TE gap above band 6 of a hexagonal photonic crystal of round holes, with plane group p31m

Light in the plane of an infinite crystal obeys −∇·(∇H/ε) = (2πν)² H, for the field perpendicular to the plane, where ν is 1 over the vacuum wavelength. The cell is spanned by two unit vectors 120° apart. With centres in fractional coordinates, ε = 1 in discs of radius 0.24 centred at (0, 0.55), (0.45, 0.45) and (0.55, 0); and ε = 16 elsewhere. Bound max ν₆(k) and min ν₇(k) over the Brillouin zone.

Bounds, including that on |k|, are rounded outwards (lower ones down, upper ones up). So are the percentages that bound gap/midgap, which come from the printed bounds on ν.

Wave vectors are listed in the reciprocal basis, so exp(2πi G·r) is periodic for integers G = (h, j), and |G|² = (4/3)[h² + hj + j²]. The discs fill f = 3×π×0.24²/(√3/2) ≈ 0.62685 of the cell. So 1/ε has mean 0.6502 and Fourier coefficients (15/16) × f F S, where F = 2J₁(x)/x at x = 2π|G| × radius, and S is the mean of exp(−2πi G·r) over the centres. These are the first few, with each entry calculated from unrounded values:

G | G² | x | F | S | coefficient
(1, 0) | 4/3 | 1.74 | 0.666 | −0.301 | −0.1177
(1, 1) | 4 | 3.02 | 0.221 | −0.364 + 0.402i | −0.0473 + 0.0522i
(2, 0) | 16/3 | 3.48 | 0.083 | 0.873 | 0.0426
(2, 1) | 28/3 | 4.61 | −0.112 | −0.243 − 0.363i | 0.0160 + 0.0239i
(3, 0) | 12 | 5.22 | −0.132 | −0.059 | 0.0045
(2, 2) | 16 | 6.03 | −0.090 | 0.642 − 0.075i | −0.0338 + 0.0039i
(3, 1) | 52/3 | 6.28 | −0.068 | −0.410 + 0.690i | 0.0164 − 0.0276i

Write [g] for a function's matrix in the kept plane waves. Ritz's method, with [1/ε], gives upper bounds. By Cauchy–Schwarz, multiplication by a positive g is at least the operator that is [1/g]⁻¹ on those waves and 0 on the rest. Apply that to g = 1/ε − 1/c, with a constant c > 16. The omitted waves then decouple and see ε = c. So replacing [1/ε] by 1/c + [1/g]⁻¹ gives lower bounds, so long as each omitted wave has |k + G|² ≥ cν².

Symmetry and time reversal leave 1/12 of the zone, a triangle with corners Γ = (0, 0), M = (1/2, 0) and K = (1/3, 1/3). There |k| ≤ 0.66667, so c = (least omitted |G| − 0.66667)²/0.79², rounded down, serves up to ν = 0.79. The usual inverse rule, [ε]⁻¹, is the limit c → ∞, which has no such guarantee. Where a coarse search puts the edges:

waves | next G² | c | ν₆ at M | ν₇ at M | ν₇ by the inverse rule | time
19 | 28/3 | 9.14 | ≤ 1.100, no lower bound | ≤ 1.162, no lower bound | 0.766 | 6 ms
61 | 76/3 | 30.5 | [0.557, 0.793] | [0.680, 0.863] | 0.705 | 19 ms
199 | 76 | 103 | [0.583, 0.736] | [0.705, 0.774] | 0.708 | 0.2 s
595 | 676/3 | 329 | [0.587, 0.689] | [0.708, 0.743] | 0.709 | 3.6 s

With 595 waves, the symmetry points and corners have:

k | vacuum ν² | ν₆ | ν₇
Γ | 0, 4/3 (×6) | [0.538, 0.639] | [0.743, 0.773]
M | 1/3 (×2), 1 (×2), 7/3 (×4) | [0.58, 0.69] | [0.708, 0.743]
K | 4/9 (×3), 16/9 (×3), 28/9 (×6) | [0.572, 0.634] | [0.723, 0.782]

The quadratic form is convex in k. So on a triangle, the top Ritz value in the centre's six lowest states is greatest at a corner, and bounds ν₆ from above. Five triangles give ν₆ ≤ 0.712:

corners | its ν there
Γ, (1/4, 0), (1/6, 1/6) | 0.681, 0.669, 0.677
(1/6, 1/6), (1/3, 1/12), K | 0.683, 0.686, 0.663
(1/4, 0), (1/3, 1/12), (1/6, 1/6) | 0.673, 0.681, 0.670
(1/4, 0), M, (1/3, 1/12) | 0.678, 0.706, 0.680
(1/3, 1/12), M, K | 0.687, 0.712, 0.664

For ν₇, take the lower-bound form, replace it by its tangent in k at the centre, and add a large penalty, of rank six, on its own six lowest states there. The least eigenvalue is then at most ν₇², and concave in k, so it's least at a corner. Five triangles give ν₇ ≥ 0.701:

corners | its ν there
Γ, (1/4, 0), (1/6, 1/6) | 0.740, 0.724, 0.718
(1/6, 1/6), (1/3, 1/12), K | 0.714, 0.711, 0.713
(1/4, 0), (1/3, 1/12), (1/6, 1/6) | 0.724, 0.712, 0.721
(1/4, 0), M, (1/3, 1/12) | 0.721, 0.701, 0.713
(1/3, 1/12), M, K | 0.709, 0.702, 0.715

Now bisect the worst cell repeatedly, each half keeping its parent's bound if that is better.

triangles | max ν₆ ≤ | min ν₇ ≥ | gap/midgap ≥ | time
1 + 1 | 0.771 | 0.693 | not proved | 3.5 s
5 + 5 | 0.712 | 0.701 | not proved | 21 s
20 + 20 | 0.690 | 0.708 | 2.5% | 58 s

So 0.690 < ν < 0.708 has no TE mode. Conversely ν₆ ≥ 0.587 at M and ν₇ ≤ 0.743 there too, which encloses both edges and limits the ratio to 23.5%. Before rounding, the cutoff's uncertainty in those two levels makes up nearly all of the enclosures' combined width. Those two Ritz states hold 54% and 79% of their electric energy where ε = 16.

With 301 waves and other sizes:

radius | max ν₆ | min ν₇
0.21 | [0.516, 0.544] | [0.630, 0.666]
0.23 | [0.554, 0.639] | [0.679, 0.723]
0.25 | [0.595, 0.771] | [0.736, 0.813]